Making a bootstrap see the offset charge of a loop of three Josephson junctions

Superconducting islands 1 and 2 and the ground, 0, are joined by the junctions 1–0, 1–2 (area 2) and 2–0 (two pairs at a time). A junction of the default area, 1, has capacitance C and Josephson energy 0.5, in units of e²/2C. H = 4(n − g)ᵀc⁻¹(n − g) + V, where c is the capacitance matrix in units of C, nⱼ = −i ∂/∂φⱼ counts Cooper pairs, with no cut-off, the offset charges are g = (0.4, 0.5), and
  V = −0.5 cos φ₁ − cos(φ₁ − φ₂) − 0.5 cos 2φ₂.
Bound the ground energy E₀.

Bounds, including those on the charging energy, ε and the shift, are rounded outwards (lower ones down, upper ones up). Gaps and percentages come from the printed numbers.

Here c = [3, −2; −2, 3], so the charging energy at g = 0 is 2.4n₁² + 3.2n₁n₂ + 2.4n₂². With the offsets it is 2.4n₁² + 3.2n₁n₂ + 2.4n₂² − 3.52n₁ − 3.68n₂ + 1.624. With uⱼ = exp(iφⱼ), n − g has the same commutators as n, so squares alone can't prove more than the ground energy at g = 0. But charges are integers, which makes each of these products P nonnegative:
  n₁(n₁ − 1), n₂(n₂ − 1), (n₁ + n₂)(n₁ + n₂ − 1), (n₁ − n₂)(n₁ − n₂ + 1)

Subtracting
  0.1n₁(n₁ − 1) + 0.5n₂(n₂ − 1)
leaves the charging energy 2.3n₁² + 3.2n₁n₂ + 1.9n₂² − 3.42n₁ − 3.18n₂ + 1.624, which is at least 0.1488 for all real n. Its offset can only raise the energy, so E₀ ≥ 0.1488 + min ε, where ε is the local energy of any exp F under 2.3n₁² + 3.2n₁n₂ + 1.9n₂² + V. Take
  F = 0.15 cos φ₁ + 0.57 cos(φ₁ − φ₂) + 0.07 cos 2φ₂
  ∂₁F = −0.15 sin φ₁ − 0.57 sin(φ₁ − φ₂)
  ∂₂F = 0.57 sin(φ₁ − φ₂) − 0.14 sin 2φ₂
  ε = −0.206945 − 0.155 cos φ₁ − 0.05985 cos φ₂ + 0.025875 cos 2φ₁ − 0.02394 cos(φ₁ + φ₂) − 0.43 cos(φ₁ − φ₂) + 0.032 cos 2φ₂ + 0.05985 cos(2φ₁ − φ₂) + 0.0336 cos(φ₁ + 2φ₂) − 0.0336 cos(φ₁ − 2φ₂) + 0.16245 cos(2φ₁ − 2φ₂) + 0.02394 cos(φ₁ − 3φ₂) + 0.01862 cos 4φ₂
A sum of squares proves ε ≥ −0.71, so E₀ ≥ −0.5612. With more harmonics,
  F = 0.17 cos φ₁ + 0.09 cos φ₂ + 0.72 cos(φ₁ − φ₂) + 0.06 cos 2φ₂ − 0.03 cos(2φ₁ − 2φ₂)
  ε = −0.31561 − 0.12844 cos φ₁ + 0.0648 cos φ₂ + 0.035395 cos 2φ₁ − 0.00144 cos(φ₁ + φ₂) − 0.26128 cos(φ₁ − φ₂) − 0.036305 cos 2φ₂ + 0.0873 cos(2φ₁ − φ₂) + 0.03264 cos(φ₁ + 2φ₂) − 0.00606 cos(φ₁ − 2φ₂) + 0.02052 cos 3φ₂ + 0.1392 cos(2φ₁ − 2φ₂) + 0.02592 cos(φ₁ − 3φ₂) + 0.01368 cos 4φ₂ − 0.00714 cos(3φ₁ − 2φ₂) − 0.00162 cos(2φ₁ − 3φ₂) − 0.0432 cos(3φ₁ − 3φ₂) − 0.00216 cos(2φ₁ − 4φ₂) + 0.0018 cos(4φ₁ − 4φ₂)
Now ε ≥ −0.59, so E₀ ≥ −0.4412. On the charge states (−1, 2), (0, 0), (0, 1), (1, 0), (1, 1),
  H = [3.384, 0, −0.5, 0, 0; 0, 1.624, 0, −0.25, 0; −0.5, 0, 0.344, −0.5, −0.25; 0, −0.25, −0.5, 0.504, 0; 0, 0, −0.25, 0, 2.424],
and the vector (0.14, 0.11, 1, 0.8, 0.1) gives E₀ ≤ −0.152.

Level L imposes ⟨O†O⟩ ≥ 0 on products of up to L of V's exponentials, or up to L − 1 and one charge, and ⟨O†PO⟩ ≥ 0 on products of up to L − 1. The duals are checked exactly. The gap is the distance to the best upper bound, relative to the shift E₀(g) − E₀(0) ≈ 0.117.

L | free moments | lower bound without P | with P | gap | seconds
1 | 23 | −0.59 | −0.54 | 2.7 | 0.05
2 | 138 | −0.3491 | −0.2301 | 0.050 | 2

A trial state with all |nⱼ| ≤ 15 gives E₀ ≤ −0.2242. At g = 0, the last bound without P and a similar trial state put E₀(0) in [−0.3491, −0.3408], so the shift lies in [0.1107, 0.1249]. At level 2 the heaviest term with P is about 0.50 O†PO, with P = n₂(n₂ − 1) and O ≈ 1 + 0.1u₁⁻¹ − 0.1u₁u₂⁻¹ − 0.2u₁⁻¹u₂, rounded to tenths and without any smaller terms.

kept at level 2 (selected cases) | lower bound | part of the full gain
no P | −0.3491 | 0%
only ⟨P⟩ ≥ 0 | −0.3107 | 32.3%
only single islands' P | −0.2478 | 85.1%
only P = n₁(n₁ − 1) | −0.2730 | 63.9%
only P = n₂(n₂ − 1) | −0.2575 | 77.0%
only P = (n₁ + n₂)(n₁ + n₂ − 1) | −0.3313 | 15.0%
everything | −0.2301 | 100%

The last optimum without P has ⟨n⟩ = g, and its least ⟨P⟩ is ⟨n₂(n₂ − 1)⟩ = −0.10, which no integer charge allows.

As the first offset varies:

g₁ | E₀, from level 2 and a trial state
0 | [−0.012, 0.031]
0.1 | [−0.045, −0.020]
0.2 | [−0.121, −0.107]
0.3 | [−0.1875, −0.1797]